The Neumann gap of a polyomino of 25 squares

· · · · · · · A ·
· · · B · C D E F
· G H I J K L M ·
· N O P Q R S T ·
U V · · W X Y · ·

With ∂ψ/∂n = 0 on the boundary of these 25 unit squares, the continuum −∇² has λ₁ = 0. Bound λ₂. Refine the bounds with high-order elements.

Bounds are rounded outwards (lower ones down, upper ones up). Widths come from the printed bounds.

Let m be the mean of ψ on a square. Over adjacent pairs, Σ(m − m′)² ≤ ∫|∇ψ|², and the variance within the squares is at most ∫|∇ψ|²/π². Adding the variances between and within them gives 1/λ₂ ≤ 1/a + 1/π², where a is the gap of the squares' graph Laplacian.

Dropping DL, EM, GN, HO, IP, JQ, LS, MT, WX and XY leaves a tree. Join every pair of squares by its path. By Cauchy–Schwarz, 25/a is at most the largest total length of the paths through one link.

link | smaller side | sizes | each side's summed distances to it | total length
KR | NOPQRSTUVWXY | 12, 13 | 29, 30 | 12×13 + 13×29 + 12×30 = 893
QR | NOPQUVW | 7, 18 | 16, 49 | 7×18 + 18×16 + 7×49 = 757
PQ | NOPUV | 5, 20 | 10, 68 | 5×20 + 20×10 + 5×68 = 640
CK | ACDEF | 5, 20 | 9, 57 | 5×20 + 20×9 + 5×57 = 565
OP | NOUV | 4, 21 | 6, 88 | 4×21 + 21×6 + 4×88 = 562
JK | BGHIJ | 5, 20 | 8, 58 | 5×20 + 20×8 + 5×58 = 550
CD | ADEF | 4, 21 | 5, 77 | 4×21 + 21×5 + 4×77 = 497
IJ | BGHI | 4, 21 | 4, 78 | 4×21 + 21×4 + 4×78 = 480
NO | NUV | 3, 22 | 3, 109 | 3×22 + 22×3 + 3×109 = 459
DE | AEF | 3, 22 | 2, 98 | 3×22 + 22×2 + 3×98 = 404
NV | UV | 2, 23 | 1, 131 | 2×23 + 23×1 + 2×131 = 331
RS | STY | 3, 22 | 2, 67 | 3×22 + 22×2 + 3×67 = 311
HI | GH | 2, 23 | 1, 100 | 2×23 + 23×1 + 2×100 = 269
KL | LM | 2, 23 | 1, 68 | 2×23 + 23×1 + 2×68 = 205
UV | U | 1, 24 | 0, 154 | 24 + 154 = 178
GH | G | 1, 24 | 0, 123 | 24 + 123 = 147
AE | A | 1, 24 | 0, 121 | 24 + 121 = 145
EF | F | 1, 24 | 0, 121 | 24 + 121 = 145
BI | B | 1, 24 | 0, 102 | 24 + 102 = 126
LM | M | 1, 24 | 0, 91 | 24 + 91 = 115
ST | T | 1, 24 | 0, 90 | 24 + 90 = 114
SY | Y | 1, 24 | 0, 90 | 24 + 90 = 114
QW | W | 1, 24 | 0, 82 | 24 + 82 = 106
RX | X | 1, 24 | 0, 71 | 24 + 71 = 95

So a ≥ 25/893 and λ₂ ≥ 0.0279. The full Laplacian has the diagonal (1, 1, 2, 3, 4, 1, 2, 3, 4, 3, 4, 4, 3, 3, 3, 3, 4, 4, 4, 2, 1, 2, 2, 3, 2). With 0.105 taken off it, the pivots are 0.895, 0.895, 1.90, 2.37, 2.36, 0.470, 1.90, 2.37, 2.36, 2.47, 2.80, 2.73, 1.33, 2.22, 1.65, 1.38, 2.18, 2.57, 2.53, 0.094, 0.895, −1.24, 1.77, 1.88, 0.027. Only V's is negative, so a > 0.105 and λ₂ ≥ 0.103. From above, try a bilinear ψ with these corner values:

  ·   ·   ·   ·   ·   ·   · −14 −14   ·
  ·   ·   ·   7   8  −8  −9 −13 −14 −14
  ·  16  14   9   5  −4  −8 −11 −13 −14
  ·  17  15  10   3  −2  −7 −10 −11   ·
 22  20  17  10   2  −3  −6  −8 −10   ·
 22  21  20   ·  −2  −3  −6  −7   ·   ·

Summed from A to Y, ∫|∇ψ|² = (4 + 40 + 84 + 88 + 28 + 4 + 30 + 156 + 192 + 310 + 136 + 60 + 28 + 76 + 226 + 340 + 156 + 100 + 52 + 28 + 16 + 52 + 94 + 54 + 16)/6 = 395, ∫ψ² = (6808 + 1906 + 1932 + 3826 + 5866 + 6808 + 8664 + 5262 + 1734 + 160 + 1060 + 2946 + 4570 + 10750 + 6196 + 1576 + 78 + 778 + 2188 + 3436 + 16264 + 13714 + 124 + 756 + 1648)/36 = 18175/6 and ∫ψ = 5/4. Without its mean, ψ gives λ₂ ≤ 0.131. On triangles of diameter h, Crouzeix–Raviart elements with Liu's correction, and conforming linear ones, give these lower and upper bounds:

h | edges | lower | upper | width/upper | time
1 | 166 | 0.111 | 0.131 | 15% | 8 ms
1/2 | 632 | 0.1165 | 0.1243 | 6.3% | 20 ms
1/4 | 2464 | 0.1187 | 0.1219 | 2.6% | 40 ms
1/8 | 9728 | 0.1196 | 0.1209 | 1.1% | 0.3 s (also bounding λ₃ to λ₆)

The finest mesh also proves λ₃ ≥ ρ = 0.365. For a normalized trial state u of energy Λ < ρ and a field σ with div σ = −Λu and σ·n = 0 on the walls, let η² = ∫|σ − ∇u|². Lehmann–Goerisch gives 1/λ₂ ≤ 1/Λ + ρη²/(Λ²(ρ − Λ)).

degree | triangles | η² | lower | upper Λ | width/upper | time
2 | 100 | 0.0024 | 0.1184 | 0.1220 | 3.0% | 20 ms
3 | 340, graded | 3.1×10⁻⁵ | 0.120255 | 0.120302 | 0.039% | 40 ms
4 | 580, graded | 8.72×10⁻⁷ | 0.1202784 | 0.1202798 | 0.0012% | 90 ms